Necessary and sufficient conditions for the tail 1/r⁵ with interior r to bind

In the continuum in three dimensions, H = −∇² − g v(r) (ħ = 1, mass ½), with v(r) = r for r < 1 and v(r) = 1/r⁵ beyond. For angular momenta ℓ = 0, 1, 2, 3, 4, 7 and 15, bound the coupling at which the first bound state appears.

Bounds and their coefficients are rounded outwards (lower bounds down, sufficient couplings up). The table of lower bounds and the errors come from the printed numbers.

With t = ln r and λ = ℓ + ½, a sector binds exactly when some w(t), which stands for √r times the radial function, has ∫(w′² + λ²w²) dt < g∫q w² dt, where q = r²v. Hölder's inequality and the sharp Sobolev inequality on the line then require g^p I(p) ≥ C(2λ)^(2p−1), with I(p) = ∫q^p dt and C = p^p Γ(p)²/((p − 1)^(p−1) Γ(2p)) (Glaser–Martin–Grosse–Thirring). p = 1 is Bargmann's condition.

I(1) = ∫₀¹ r² dr + ∫₁^∞ dr/r⁴ = 1/3 + 1/3 = 2/3 ≈ 0.666667, so g ≥ 3λ
I(5/4) ≈ 0.533333, so g ≥ 4.2634λ^(6/5)
I(3/2) ≈ 0.4444444, so g ≥ 4.3849λ^(4/3)
I(2) = ∫₀¹ r⁵ dr + ∫₁^∞ dr/r⁷ = 1/6 + 1/6 = 1/3 ≈ 0.333333, so g ≥ 4λ^(3/2)
I(3) = ∫₀¹ r⁸ dr + ∫₁^∞ dr/r¹⁰ = 1/9 + 1/9 = 2/9 ≈ 0.222222, so g ≥ 3.1879λ^(5/3)
I(4) = ∫₀¹ r¹¹ dr + ∫₁^∞ dr/r¹³ = 1/12 + 1/12 = 1/6 ≈ 0.166667, so g ≥ 2.6855λ^(7/4)
I(6) = ∫₀¹ r¹⁷ dr + ∫₁^∞ dr/r¹⁹ = 1/18 + 1/18 = 1/9 ≈ 0.111111, so g ≥ 2.1518λ^(11/6)
p → ∞ is Hardy's bound. q peaks at r = 1, and q ≤ 1 gives g ≥ λ².

The resulting lower bounds on g are:
ℓ | p = 1 | 5/4 | 3/2 | 2 | 3 | 4 | 6 | ∞
0 | 1.50 | 1.8557 | 1.74 | 1.41 | 1.00 | 0.798 | 0.603 | 0.250
1 | 4.50 | 6.93 | 7.529 | 7.34 | 6.26 | 5.45 | 4.52 | 2.25
2 | 7.50 | 12.8 | 14.8 | 15.81 | 14.6 | 13.3 | 11.5 | 6.25
3 | 10.5 | 19.1 | 23.3 | 26.19 | 25.72 | 24.0 | 21.3 | 12.2
4 | 13.5 | 25.9 | 32.5 | 38.1 | 39.10 | 37.3 | 33.9 | 20.2
7 | 22.5 | 47.8 | 64.3 | 82.1 | 91.60 | 91.2 | 86.5 | 56.2
15 | 46.5 | 114 | 169 | 244 | 307 | 325.1 | 327.3 | 240

Martin's s-wave condition is g² ∫v dr ∫r²v dr ≥ 1. Here ∫v dr = 1/2 + 1/4 = 3/4 = 0.75 and ∫r²v dr = 1/4 + 1/2 = 3/4 = 0.75, so g ≥ 1.33.

Any trial w gives a sufficient coupling, the left side's integral over the right's. Calogero's has a kink at r = R, and the Sobolev optimizers are smooth.
ℓ = 0: √min(r/R, R/r) with R = 1 gives 1/0.50000, or 2.01. √sech(ln r) gives (3π/8)/0.613706, or 1.920.
ℓ = 1: min(r/R, R/r)^(3/2) with R = 1 gives 3/0.33333, or 9.01. √sech(3 ln r) gives (9π/8)/0.462098, or 7.649.
ℓ = 2: min(r/R, R/r)^(5/2) with R = 1 gives 5/0.25000, or 20.1. sech(5 ln(r)/2) gives (20/3)/0.418008, or 15.949.
ℓ = 3: min(r/R, R/r)^(7/2) with R = 1 gives 7/0.20000, or 35.1. sech(7 ln(r)/2) gives (28/3)/0.348792, or 26.76.
ℓ = 4: min(r/R, R/r)^(9/2) with R = 1 gives 9/0.16667, or 54.1. sech²(9 ln(r)/4) gives (72/5)/0.360231, or 39.98.
ℓ = 7: min(r/R, R/r)^(15/2) with R = 1 gives 15/0.11111, or 135.1. sech²(15 ln(r)/4) gives 24/0.258556, or 92.83.
ℓ = 15: min(r/R, R/r)^(31/2) with R = 1 gives 31/0.0588235, or 528. sech⁵(31 ln(r)/10) gives (15872/231)/0.206928, or 332.1.

A validated node count gives the true thresholds, and relative errors are measured from the middle of its interval. The table has them for the better upper bound and for the best finite p above. Its last columns share out the latter's loss, unless that is negligible, between the two inequalities, in the true state (uncertified).
ℓ | between | upper bound's error | p | its error | Hölder's share | Sobolev's
0 | 1.86321 and 1.86322 | 3.0% | 5/4 | 0.40% | 82% | 18%
1 | 7.6274 and 7.6275 | 0.28% | 3/2 | 1.3% | 83% | 17%
2 | 15.9271 and 15.9272 | 0.14% | 2 | 0.74% | 85% | 15%
3 | 26.645 and 26.646 | 0.43% | 2 | 1.7% | 81% | 19%
4 | 39.712 and 39.713 | 0.67% | 3 | 1.5% | 74% | 26%
7 | 92.610 and 92.611 | 0.24% | 3 | 1.1% | 82% | 18%
15 | 330.68 and 330.69 | 0.43% | 6 | 1.0% | 75% | 25%

Where the rounded working above lands on a short decimal, the bound is taken one unit further out, to allow for the digits not shown.